The critical coupling of a confined well in four dimensions

(a) A particle in four dimensions is kept in r < 1, with ∂ψ/∂n = −ψ at r = 1. It has H = p² − λv, with ħ = 1 and v = (1 − 2r²)². Enclose the coupling λ₁ above which it has a negative level.
(b) Enclose the coupling λ₁ above which it has a negative level with angular momentum ℓ = 1. The rest is as in (a).

Bounds are rounded outwards (lower ones down, upper ones up), and β is rounded up. Gaps and percentages come from the rounded numbers as printed.

(a) The lowest state f is radial. Here ∇²f = f″ + 3f′/r, with weight r³. The wall sets f′(1) = −f(1). Let G invert f ↦ −∇²f; here Grⁿ = (n + 3 − rⁿ⁺²)/((n + 2)(n + 4)). Then 1/λ₁ is the top eigenvalue of the positive Birman–Schwinger operator K = Gv. The trace of K is (Gv)(0) = 3/8 − 5/6 + 7/12 = 1/8, so λ₁ ≥ 8.

For f > 0 and g = Kf, −∇²g = vf, so Barta's inequality and the Rayleigh quotient of g give inf f/g ≤ λ₁ ≤ ∫vfg/∫vg². Integrals use ∫rⁿ = 1/(n + 4) with the weight.

With f = 1, vf = 1 − 4r² + 4r⁴ and g = (1/24)h, where h = 3 − 3r² + 4r⁴ − 2r⁶.
  (3 − 3r² + 4r⁴ − 2r⁶)(f/g − 8) = 24r² − 32r⁴ + 16r⁶ = 16r²(r² − 1)² + 8r² ≥ 0
  ∫vfh = 3/4 − 5/2 + 7/2 − 3 + 2 − 4/7 = 5/28
  ∫vh² = 9/4 − 9 + 141/8 − 24 + 76/3 − 136/7 + 45/4 − 40/9 + 4/5 = 971/2520
So λ₁ ≥ 8 and λ₁ ≤ 24·(5/28)/(971/2520) = 10800/971 < 11.123.

By the trace, K's other eigenvalues are at most 1/8 − 971/10800 ≤ 0.036 = β. This f has ∫vf² = 1/4 − 2/3 + 1/2 = 1/12, and Temple's inequality for K gives λ₁ ≥ (∫vfg − β∫vf²)/(∫vg² − β∫vfg) = (5/672 − 0.036·(1/12))/(971/1451520 − 0.036·(5/672)) > 11.070.

So 11.070 ≤ λ₁ ≤ 11.123, a gap of 0.48% of λ₁ itself. Numerically (uncertified) λ₁ ≈ 11.1043. On the same scale the lower bounds 8.000, 8.000 and 11.070 miss it by 28%, 28% and 0.31%, and the upper by 0.17%.

(b) Writing ψ = rYf(r), with Y a spherical harmonic, makes f a radial function in 6 dimensions, with ∇²f = f″ + 5f′/r and weight r⁵. The wall sets f′(1) = −2f(1). Let G invert f ↦ −∇²f; here Grⁿ = ((n + 4)/2 − rⁿ⁺²)/((n + 2)(n + 6)). The trace of K is (Gv)(0) = 1/6 − 3/8 + 4/15 = 7/120, so λ₁ ≥ 120/7 > 17.142.

Integrals use ∫rⁿ = 1/(n + 6) with the weight.

With f = 1, vf = 1 − 4r² + 4r⁴ and g = (1/120)h, where h = 7 − 10r² + 15r⁴ − 8r⁶.
  (7 − 10r² + 15r⁴ − 8r⁶)(f/g − 120/7) = 1200r²/7 − 1800r⁴/7 + 960r⁶/7 = (675/7)r²(r² − 4/3)² + 285r⁶/7 ≥ 0
  ∫vfh = 7/6 − 19/4 + 83/10 − 9 + 46/7 − 2 = 121/420
  ∫vh² = 49/6 − 42 + 533/5 − 553/3 + 3273/14 − 857/4 + 1282/9 − 304/5 + 128/11 = 17323/13860
So λ₁ ≥ 120/7 > 17.142 and λ₁ ≤ 120·(121/420)/(17323/13860) < 27.661.

By the trace, K's other eigenvalues are at most 7/120 − 17323/479160 ≤ 0.023 = β. This f has ∫vf² = 1/6 − 1/2 + 2/5 = 1/15, and Temple's inequality for K gives λ₁ ≥ (∫vfg − β∫vf²)/(∫vg² − β∫vfg) = (121/50400 − 0.023·(1/15))/(17323/199584000 − 0.023·(121/50400)) > 27.471.

So 27.471 ≤ λ₁ ≤ 27.661, a gap of 0.69% of λ₁ itself. Numerically (uncertified) λ₁ ≈ 27.6382. On the same scale the lower bounds 17.142, 17.142 and 27.471 miss it by 38%, 38% and 0.60%, and the upper by 0.082%.